BH₃ torsion in phosphine borane: the A–E splitting

The BH₃ group of phosphine borane (SMILES [BH3-][PH3+]) turns about its B–P bond. In cm⁻¹, on 2π-periodic functions,

H = −7.54 d²/dφ² + V, V = 882(1 − cos 3φ)/2 + 9(1 − cos 6φ)/2.

V was fitted to MP2/def2-TZVPP energies along a relaxed scan, and F = 7.54 comes from the reduced moment of inertia; the rounded numbers define H.

H mixes the waves exp(imφ) only within a class of m modulo 3. Let E_A and E_E be the lowest levels for m ≡ 0 and m ≡ 1, and bound δ = E_E − E_A. All claims are about this model, not about experiment.

Bounds, including derived ones, are rounded outwards (lower ones down, upper ones up). Widths, ratios and the difference of two Ritz values come from the printed numbers.

With c = cos 3φ, V = 450 − 441c − 9c² ≥ 0. The positive function exp(bc) has local energy Hψ/ψ = V + 67.86(bc − b²(1 − c²)). At b = 1.7 that is 253.8846 − 325.638c + 187.1154c², least at c = 0.870, so by Barta's inequality both levels are at least 112.20.

In plane waves the diagonal is 7.54m² + 445.5, and m is coupled to m ± 3 by −220.5 and to m ± 6 by −2.25. For E_E keep the 5 waves m = −5, −2, 1, 4, 7, whose diagonal entries are 634, 475.66, 453.04, 566.14, 814.96. The lowest eigenvector of this block is about (0.252, 0.575, 0.657, 0.396, 0.129), and gives E_E ≤ 125.7.

Since V ≥ 0 and E_E ≤ 125.7, on the omitted waves H − E_E is at least the diagonal matrix 7.54m² − 125.7, which is 356.86 at m = −8, 628.3 at m = 10, 786.64 at m = −11 and 1148.56 at m = 13, and larger beyond. Eliminating them (a Schur complement) therefore takes at most Σₘ H_am H_mb/(7.54m² − 125.7) from the block, as a matrix in a and b. The corners lose 220.5²/356.86 + 2.25²/786.64 = 136.25 at m = −5 and 220.5²/628.3 + 2.25²/1148.56 = 77.388 at m = 7; the off-diagonal entries beside them lose 1.39 and 0.790, and the diagonal loses 0.0142 at m = −2 and 0.00806 at m = 4. With 111.9 subtracted from its diagonal, the lowered block has the positive pivots 385.8, 236.1, 132.8, 81.07, 0.85. So E_E ≥ 111.9.

Keeping more waves of least |m| in each class gives:

waves | E_A | E_E | δ | width/final δ | time
1 | ≤ 445.5 | ≤ 453.1 | no bound | – | 1 ms
3 | [−124, 165] | [−2135, 170] | [−2300, 294] | 2400000 | 8 ms
5 | [115.69, 124.17] | [111.9, 125.7] | [−13, 11] | 22000 | 10 ms
7 | [119.83, 120.11] | [119.74, 120.24] | [−0.37, 0.41] | 730 | 30 ms
9 | [119.9212, 119.9261] | [119.920, 119.932] | [−0.007, 0.011] | 17 | 40 ms
11 | [119.922287, 119.922335] | [119.92334, 119.92348] | [0.00100, 0.00120] | 0.19 | 60 ms
13 | [119.92229468, 119.92229497] | [119.92337033, 119.92337116] | [0.0010753, 0.0010765] | 0.0011 | 80 ms
15 | [119.922294719, 119.922294721] | [119.923370437, 119.923370441] | [0.001075716, 0.001075722] | 5.6×10⁻⁶ | 100 ms

With 1 wave the omitted floor, 67.86 at |m| = 3, is not above the rounded upper bound 445.5, so E_A has no Schur bound. Barta's bound misses E_A by 7.7, or 7200 times δ, and the Schur bound overtakes it with 5 waves. The two levels' brackets separate with 11 waves. The difference of two Ritz values is no bound: with 9 waves it is 0.0059. For phosphine borane the splitting is 32.249 to 32.250 MHz, 0.000143 of the free rotor's value 7.54 cm⁻¹.

Changing one thing at a time:

change | waves | E_A | δ | lower end/0.001075716
BD₃ (F = 5.56) | 17 | [103.58, 103.59] | [9.247×10⁻⁵, 9.249×10⁻⁵] | 0.0860
BT₃ (F = 4.9) | 17 | [97.455, 97.456] | [2.986×10⁻⁵, 2.987×10⁻⁵] | 0.0278
cos 6φ term dropped | 15 | [117.91, 117.92] | [0.00113728, 0.00113729] | 1.06
coefficient 882 lowered to 750 | 15 | [110.50, 110.51] | [0.002905, 0.002906] | 2.70
coefficient 882 raised to 1000 | 15 | [127.76, 127.77] | [0.0004669, 0.0004670] | 0.434

Without the term in cos 6φ H is Mathieu's operator with q = 882/67.86 ≈ 12.9973. The deep-well formula 407.16·√(2/π)·q^(3/4)·exp(−4√q) gives 0.001214, which is 1.07 times the certified 0.00113728.

Gaps and ratios use the printed bounds unless stated. Intermediate decimals and uncertified values are each rounded from full precision. The final splitting is the row with 15 waves.